Effective mass along ∇x from the ground state's density, in a body-centred cubic lattice with space group I4₁32

In the infinite continuum, H = −∇² + (∇²√ρ)/√ρ has ground state √ρ, where

ρ = 1 + 0.1 C₁ − 0.1 C₂
C₁ = sin(x + y) + sin(x − y) + cyclic
C₂ = cos(2x + 2y) + cos(2x − 2y) + cyclic

For small k along ∇x the lowest band is φ|k|². Bound φ = m/m*, which is also a mean-field condensate's superfluid fraction at this density. “+ cyclic” adds the two images, under x → y → z → x, of all the terms before it in its sum.

Bounds are rounded outwards (lower ones down, upper ones up). Percentages come from the printed numbers.

For periodic u, the state √ρ exp(iκ(x + u)) has energy κ²J, where J = ⟨ρ|∇(x + u)|²⟩ is a mean over the cell. The best u is exact to order κ², so φ = min J. Subdividing the cell proves 0.36 ≤ ρ ≤ 1.49, so φ ≥ 0.36. By Cauchy–Schwarz, any conserved current also gives a lower bound. A uniform one gives φ ≥ 1/⟨1/ρ⟩ ≥ 0.92, and straight streamlines (Leggett) the mean of each line's harmonic mean, φ ≥ 0.95. At fixed x, ρ averages to 1, so no u(x) improves on φ ≤ 1.

Any u has a residual r = ∇·ρ∇(x + u), and correcting it would lower J by exactly ⟨r (−∇·ρ∇)⁻¹ r⟩. Replacing ρ there by its extremes puts the minimum between J − R/0.36 and J − R/1.49, where R = ⟨r (−∇²)⁻¹ r⟩. These 15 waves are needed, with −∇²f = tf:

wave | t | mean square
f₁ = cos x cos y − sin x sin z | 2 | 1/2
f₂ = sin 2x cos 2y + sin 2x cos 2z | 8 | 1/2
f₃ = cos 2x cos y sin z | 6 | 1/8
f₄ = sin x cos 2y sin z + cos x cos y cos 2z | 6 | 1/4
f₅ = cos x sin 2y cos z − sin x sin y sin 2z | 6 | 1/4
f₆ = cos 3x cos y + sin 3x sin z | 10 | 1/2
f₇ = cos x cos 3y + sin x sin 3z | 10 | 1/2
f₈ = sin 3x cos 2y sin z − cos 3x cos y cos 2z | 14 | 1/4
f₉ = sin 2x sin 3y cos z + sin 2x sin y cos 3z | 14 | 1/4
f₁₀ = cos x cos 3y cos 2z − sin x cos 2y sin 3z | 14 | 1/4
f₁₁ = sin 4x | 16 | 1/2
f₁₂ = cos 3x cos 3y − sin 3x sin 3z | 18 | 1/2
f₁₃ = sin 4x cos 2y cos 2z | 24 | 1/8
f₁₄ = sin 2x cos 4y cos 2z + sin 2x cos 2y cos 4z | 24 | 1/4
f₁₅ = sin 4x cos 4y + sin 4x cos 4z | 32 | 1/2

∇x·∇C₁ = 2 f₁ and ∇x·∇C₂ = −4 f₂. So u = 0 has r = 0.2 f₁ + 0.4 f₂ and R = 0.2²×(1/2)/2 + 0.4²×(1/2)/8 ≈ 0.02000, giving 0.944 ≤ φ ≤ 0.987, which gains nothing from below. Next vary u in f₁ and f₂.

−∇·(C₁∇f₁) = 2 f₂ + 6 f₃ + 3 f₅
−∇·(C₂∇f₁) = −f₁ + f₆ + f₇ − 4 f₈ + 4 f₁₀ + 3 f₁₂
−∇·(C₁∇f₂) = 2 f₁ + 6 f₄ − 4 f₆ + 4 f₇ + 10 f₈ + 10 f₉ − 6 f₁₂
−∇·(C₂∇f₂) = 4 f₂ + 8 f₁₁ + 24 f₁₃ + 12 f₁₄ + 8 f₁₅

With coefficients c₁ and c₂, J = 1 − 0.2 c₁ − 0.4 c₂ + 1.05 c₁² + 0.2 c₁c₂ + 3.8 c₂². Near its minimum, u = 0.09 f₁ + 0.05 f₂ has J ≈ 0.98091 and
r = 0.001 f₁ + 0.002 f₂ − 0.054 f₃ − 0.03 f₄ − 0.027 f₅ + 0.029 f₆ − 0.011 f₇ − 0.086 f₈ − 0.05 f₉ + 0.036 f₁₀ + 0.04 f₁₁ + 0.057 f₁₂ + 0.12 f₁₃ + 0.06 f₁₄ + 0.04 f₁₅.
Then R ≈ 0.000655 (its largest parts being 20% from f₈, 14% from f₁₂ and 11% from f₁₃), so 0.9790 ≤ φ ≤ 0.9805. The best u has the symmetry of ∇x·∇ρ, and all such waves up to a cutoff give:

symmetrized waves in u | J ≤ | φ ≥ | φ ≤ | width/(1 − φ) | time
5 with t ≤ 8 | 0.9808 | 0.9793 | 0.9805 | 6.0% | 1 ms
15 with t ≤ 14 | 0.98052 | 0.97972 | 0.98033 | 3.1% | 0.9 ms
38 with t ≤ 26 | 0.98023 | 0.98008 | 0.98019 | 0.55% | 14 ms
92 with t ≤ 50 | 0.9801660 | 0.9801563 | 0.9801637 | 0.037% | 2 ms
211 with t ≤ 86 | 0.98016141 | 0.98016095 | 0.98016130 | 0.0018% | 30 ms

So 1.02024024 ≤ m*/m ≤ 1.02024061. Second order in ρ − 1 gives 1 − 0.02000, which is provably too low, by about 0.81% of 1 − φ.

Changing the modulation gives:

ρ | second order | certified φ
1 + 0.05 C₁ − 0.05 C₂ | 0.9950 | [0.9950, 0.9951]
1 − 0.05 C₁ + 0.05 C₂ | 0.9950 | [0.9948, 0.9949]
1 − 0.1 C₂ | 0.9900 | [0.9892, 0.9893]
1 + 0.1 C₁ | 0.9900 | [0.9898, 0.9899]